Shooting with a truncated series for a Coulomb-plus-linear potential in three dimensions

(a) A particle in three dimensions has H = −∇² + V with V = r/4 − 16/r (ħ²/2m = 1). E₀ is its lowest energy with angular momentum ℓ = 2. Enclose E₀ with a few terms of a Taylor series.
(b) As in (a), with V = 2r − 16/r.
(c) As in (a), with V = 9r − 16/r.

Bounds are rounded outwards (lower ones down, upper ones up). Gaps and percentages come from the rounded numbers as printed.

(a) Writing ψ = r²Yf(r), with Y a spherical harmonic, makes f a radial function in 7 dimensions, with ∇²f = f″ + 6f′/r and weight r⁶.

Solve (H − E)Pφ = 0 by a series P = Σcₙrⁿ with c₀ = 1, and cut it off, leaving (H − E)Pφ = Rφ. If P > 0 and R ≥ 0, Barta's inequality gives E₀ ≥ E. If R ≤ 0 up to a first zero of P, then Pφ cut off there is a trial state, and E₀ ≤ E.

With E = −34/5 and φ = e^(−5r/2), n(n + 5)cₙ = (5n − 6)cₙ₋₁ + (11/20)cₙ₋₂ + (1/4)cₙ₋₃. So c₁ = (−1)/6 = −1/6, c₂ = (−2/3 + 11/20)/14 = −1/120 and c₃ = (−3/40 − 11/120 + 1/4)/24 = 1/288. Stopping there,
  P = r³/288 − r²/120 − r/6 + 1 = (r − 6)²(r/288 + 1/36) + r²/180 + r/24 > 0
  R = r⁴/1152 − r³/5760 + 17r²/7200 = (1/1152)r²(r − 1/10)² + 271r²/115200 ≥ 0
so E₀ ≥ −34/5 = −6.8.

With E = −67/10 and φ = e^(−5r/2), n(n + 5)cₙ = (5n − 6)cₙ₋₁ + (9/20)cₙ₋₂ + (1/4)cₙ₋₃. So c₁ = (−1)/6 = −1/6, c₂ = (−2/3 + 9/20)/14 = −13/840 and c₃ = (−39/280 − 3/40 + 1/4)/24 = 1/672. Stopping there,
  P(6) = 1 − 1 − 39/70 + 9/28 < 0
  −R = −r⁴/2688 + 43r³/13440 + 467r²/16800 = r³(43/13440 − r/2688) + 467r²/16800 ≥ 0 up to r = 6
so E₀ ≤ −67/10 = −6.7.

With E = −27/4 and φ = e^(−5r/2), n(n + 5)cₙ = (5n − 6)cₙ₋₁ + (1/2)cₙ₋₂ + (1/4)cₙ₋₃. So c₁ = (−1)/6 = −1/6, c₂ = (−2/3 + 1/2)/14 = −1/84, c₃ = (−3/28 − 1/12 + 1/4)/24 = 5/2016 and c₄ = (5/144 − 1/168 − 1/24)/36 = −13/36288. Stopping there,
  P(6) = 1 − 1 − 3/7 + 15/28 − 13/28 < 0
  −R = 13r⁵/145152 − r⁴/2268 + 155r³/18144 = (13/145152)r³(r − 32/13)² + 629r³/78624 ≥ 0 up to r = 6
so E₀ ≤ −27/4 = −6.75.

So −6.800 ≤ E₀ ≤ −6.750, a gap of 0.67% of the kinetic energy (7.43). Numerically (uncertified) E₀ ≈ −6.7871. On the same scale the lower bound misses it by 0.17%, and the upper bounds −6.700 and −6.750 by 1.2% and 0.50%.

(b) With E = −5 and φ = e^(−5r/2), n(n + 5)cₙ = (5n − 6)cₙ₋₁ − (5/4)cₙ₋₂ + 2cₙ₋₃. So c₁ = (−1)/6 = −1/6, c₂ = (−2/3 − 5/4)/14 = −23/168 and c₃ = (−69/56 + 5/24 + 2)/24 = 41/1008. Stopping there,
  P = 41r³/1008 − 23r²/168 − r/6 + 1 = (r − 3)²(41r/1008 + 3/28) + 37r/336 + 1/28 > 0
  R = 41r⁴/504 − 187r³/576 + 821r²/2016 = (41/504)r²(r − 2)² + r³/1344 + 55r²/672 ≥ 0
so E₀ ≥ −5.

With E = −13/3 and φ = e^(−3r), n(n + 5)cₙ = (6n − 4)cₙ₋₁ − (14/3)cₙ₋₂ + 2cₙ₋₃. So c₁ = 2/6 = 1/3 and c₂ = (8/3 − 14/3)/14 = −1/7. Stopping there,
  P(5) = 1 + 5/3 − 25/7 < 0
  −R = 2r³/7 − 4r²/3 + 14r/9 = (2/7)r(r − 7/3)² ≥ 0 up to r = 5
so E₀ ≤ −13/3 < −4.33.

With E = −9/2 and φ = e^(−2r), n(n + 5)cₙ = (4n − 8)cₙ₋₁ + (1/2)cₙ₋₂ + 2cₙ₋₃. So c₁ = (−4)/6 = −2/3, c₂ = (1/2)/14 = 1/28, c₃ = (1/7 − 1/3 + 2)/24 = 19/252 and c₄ = (38/63 + 1/56 − 4/3)/36 = −359/18144. Stopping there,
  P(3) = 1 − 2 + 9/28 + 57/28 − 359/224 < 0
  −R = 359r⁵/9072 − 5113r⁴/36288 + 97r³/756 = (359/9072)r³(r − 9/5)² + 283r⁴/181440 + r³/10800 ≥ 0 up to r = 3
so E₀ ≤ −9/2 = −4.5.

So −5.00 ≤ E₀ ≤ −4.50, a gap of 5.4% of the kinetic energy (9.23). Numerically (uncertified) E₀ ≈ −4.687. On the same scale the lower bound misses it by 3.4%, and the upper bounds −4.33 and −4.50 by 3.9% and 2.0%.

(c) With E = 1 and φ = e^(−9r/2), n(n + 5)cₙ = (9n + 2)cₙ₋₁ − (85/4)cₙ₋₂ + 9cₙ₋₃. So c₁ = 11/6 and c₂ = (110/3 − 85/4)/14 = 185/168. Stopping there,
  P = 185r²/168 + 11r/6 + 1 > 0
  R = 555r³/56 − 4637r²/672 + 83r/42 = (555/56)r(r − 2/5)² + 691r²/672 + 41r/105 ≥ 0
so E₀ ≥ 1.

With E = 2 and φ = e^(−4r), n(n + 5)cₙ = 8ncₙ₋₁ − 18cₙ₋₂ + 9cₙ₋₃. So c₁ = 8/6 = 4/3, c₂ = (64/3 − 18)/14 = 5/21, c₃ = (40/7 − 24 + 9)/24 = −65/168, c₄ = (−260/21 − 30/7 + 12)/36 = −7/54 and c₅ = (−140/27 + 195/28 + 15/7)/50 = 593/7560. Stopping there,
  P = 593r⁵/7560 − 7r⁴/54 − 65r³/168 + 5r²/21 + 4r/3 + 1 = (r − 5/2)²(593r³/7560 + 397r²/1512 + 128r/375 + 4/25) + 71327r³/756000 + 21731r²/151200 > 0
  R = 593r⁶/840 − 361r⁵/140 + 6593r⁴/2520 = (593/840)r⁴(r − 1083/593)² + 195491r⁴/747180 ≥ 0
so E₀ ≥ 2.

With E = 8/3 and φ = e^(−4r), n(n + 5)cₙ = 8ncₙ₋₁ − (56/3)cₙ₋₂ + 9cₙ₋₃. So c₁ = 8/6 = 4/3, c₂ = (64/3 − 56/3)/14 = 4/21 and c₃ = (32/7 − 224/9 + 9)/24 = −713/1512. Stopping there,
  P(3) = 1 + 4 + 12/7 − 713/56 < 0
  −R = 713r⁴/168 − 5963r³/567 + 1256r²/189 = (713/168)r²(r − 5/4)² + 121r³/1296 + 49r²/3456 ≥ 0 up to r = 3
so E₀ ≤ 8/3 < 2.67.

So 2.00 ≤ E₀ ≤ 2.67, a gap of 4.8% of the kinetic energy (14.1). Numerically (uncertified) E₀ ≈ 2.330. On the same scale the lower bounds 1.00 and 2.00 miss it by 9.4% and 2.3%, and the upper by 2.4%.